He⁺ in a spherical cavity with a harmonic potential: Temple and Lehmann bounds

In atomic units, H = −½∇² − 2/r + 0.125r² acts in the 3D continuum region r < 2, with ψ = 0 at r = 2. Enclose E, the second level with ℓ = 0. Levels are counted within that sector.

Bounds, including intermediate ones, are rounded outwards (lower ones down, upper ones up). Gaps and percentages come from the printed numbers.

If E < ρ ≤ E₃, the third level, then (H − E)(H − ρ) ≥ 0. That gives Temple's E ≥ ⟨H⟩ − variance/(ρ − ⟨H⟩) whenever ⟨H⟩ < ρ. The term 0.125r² is at least 0. Removing the wall at r = 2 lowers every level, to the Coulomb level n = 3, so E₃ ≥ −2²/(2·3²) ≥ −0.2223. A share 0.42 of the kinetic energy holds −2/r above its level n = 1, −2/0.42. The other 0.58 sees the empty cavity, whose third level exceeds 11.1, so E₃ ≥ 0.58·11.1 − 2/0.42 ≥ 1.676. The tangent 2/r ≤ (1/8)/r² + 8 turns the empty cavity's Bessel order 1/2 into 0. That function's third positive zero exceeds 8.653, so E₃ ≥ 8.653²/8 − 8 ≥ 1.359. For a higher floor, a polynomial with two nodes whose local energy Hψ/ψ is proved to exceed 7.66 shows that E₃ does too. Rounding down, take ρ = 7.6.

Put r = 2x and write the radial function as f(x). On 0 < x < 1,
  Hf = [−x f″ − 2f′ − (8 − 4x³)f]/(8x).
The measure is x² dx, and f needs f(1) = 0. The first three basis functions are
  f₁ = 1 − x,  Hf₁ = −(3/4)/x + 1 + ½x² − ½x³
  f₂ = x − x²,  Hf₂ = −(1/4)/x − 1/4 + x + ½x³ − ½x⁴
  f₃ = x² − x³,  Hf₃ = −3/4 + ½x + x² + ½x⁴ − ½x⁵
i, j | ⟨fᵢ, fⱼ⟩ | ⟨fᵢ, Hfⱼ⟩ | ⟨Hfᵢ, Hfⱼ⟩
1, 1 | 1/30 | −31/840 | 719/5040
1, 2 | 1/60 | −1/105 | 751/10080
2, 2 | 1/105 | 1/504 | 3229/55440
1, 3 | 1/105 | −11/5040 | 5171/110880
2, 3 | 1/168 | 11/2520 | 12107/221760
3, 3 | 1/252 | 4/693 | 92941/1441440

The 2×2 secular equation 84ε² − 68ε − 347 = 0 has roots −1.6676 and 2.4772 (rounded up), so E ≤ 2.4772. Lehmann's vector, which maximizes the Temple bound, is near
  f = 2f₁ − 5f₂ = 2 − 7x + 5x²,
  Hf = −(1/4)/x + 13/4 − 5x + x² − (7/2)x³ + (5/2)x⁴,
with ⟨H⟩ = 233/96 ≈ 2.43 and variance 8.196. Subtracting 8.196/5.17 ≈ 1.59 gives E ≥ 0.84.
The 3×3 secular equation 1584ε³ − 14628ε² − 5136ε + 49987 = 0 has roots −1.8406, 1.8605 and 9.2151 (rounded up), so E ≤ 1.8605. Lehmann's vector is near
  f = 11f₁ − 37f₂ + 21f₃ = 11 − 48x + 58x² − 21x³,
  Hf = 1/x + 9/2 − (53/2)x + (53/2)x² − 24x³ + 29x⁴ − (21/2)x⁵,
with ⟨H⟩ = 20983/11220 ≈ 1.87014 and variance 0.1842. Subtracting 0.1842/5.730 ≈ 0.03215 gives E ≥ 1.8379.

More polynomials close the gap, which is given relative to Δ = E₃ − E ≈ 5.81:
functions | Ritz upper | Temple with Ritz's vector | Lehmann lower | gap/Δ | seconds
2 | 2.5 | 0.7 | 0.8 | 0.29 | 0.002
3 | 1.861 | 1.819 | 1.838 | 0.0040 | 0.003
4 | 1.8603 | 1.8189 | 1.8538 | 0.0011 | 0.005
5 | 1.856617 | 1.856077 | 1.856564 | 9.1e-6 | 0.006
7 | 1.85659234 | 1.85658970 | 1.85659150 | 1.4e-7 | 0.009
9 | 1.8565922796 | 1.8565922763 | 1.8565922785 | 1.9e-10 | 0.01

The lower bound that each floor gives, with three functions:
floor | ρ | Lehmann
free atom | −0.2223 | no bound
shared kinetic energy | 1.676 | no bound
inverse-square tangent | 1.359 | no bound
local energy | 7.66 | 1.8388
At ρ = 7.6, raising the lower bound from 1.838 to 1.8565922785 closes 81% of the 3-function gap.

Local-energy bounds on the lowest level at four values of ℓ:
ℓ | lower | upper
0 | −1.8634 | −1.8633
1 | 0.7344 | 0.7345
2 | 2.6908 | 2.6909
3 | 4.8071 | 4.8072
So E lies above the lowest levels of ℓ = 0 and 1, and below every level of ℓ = 2 and 3.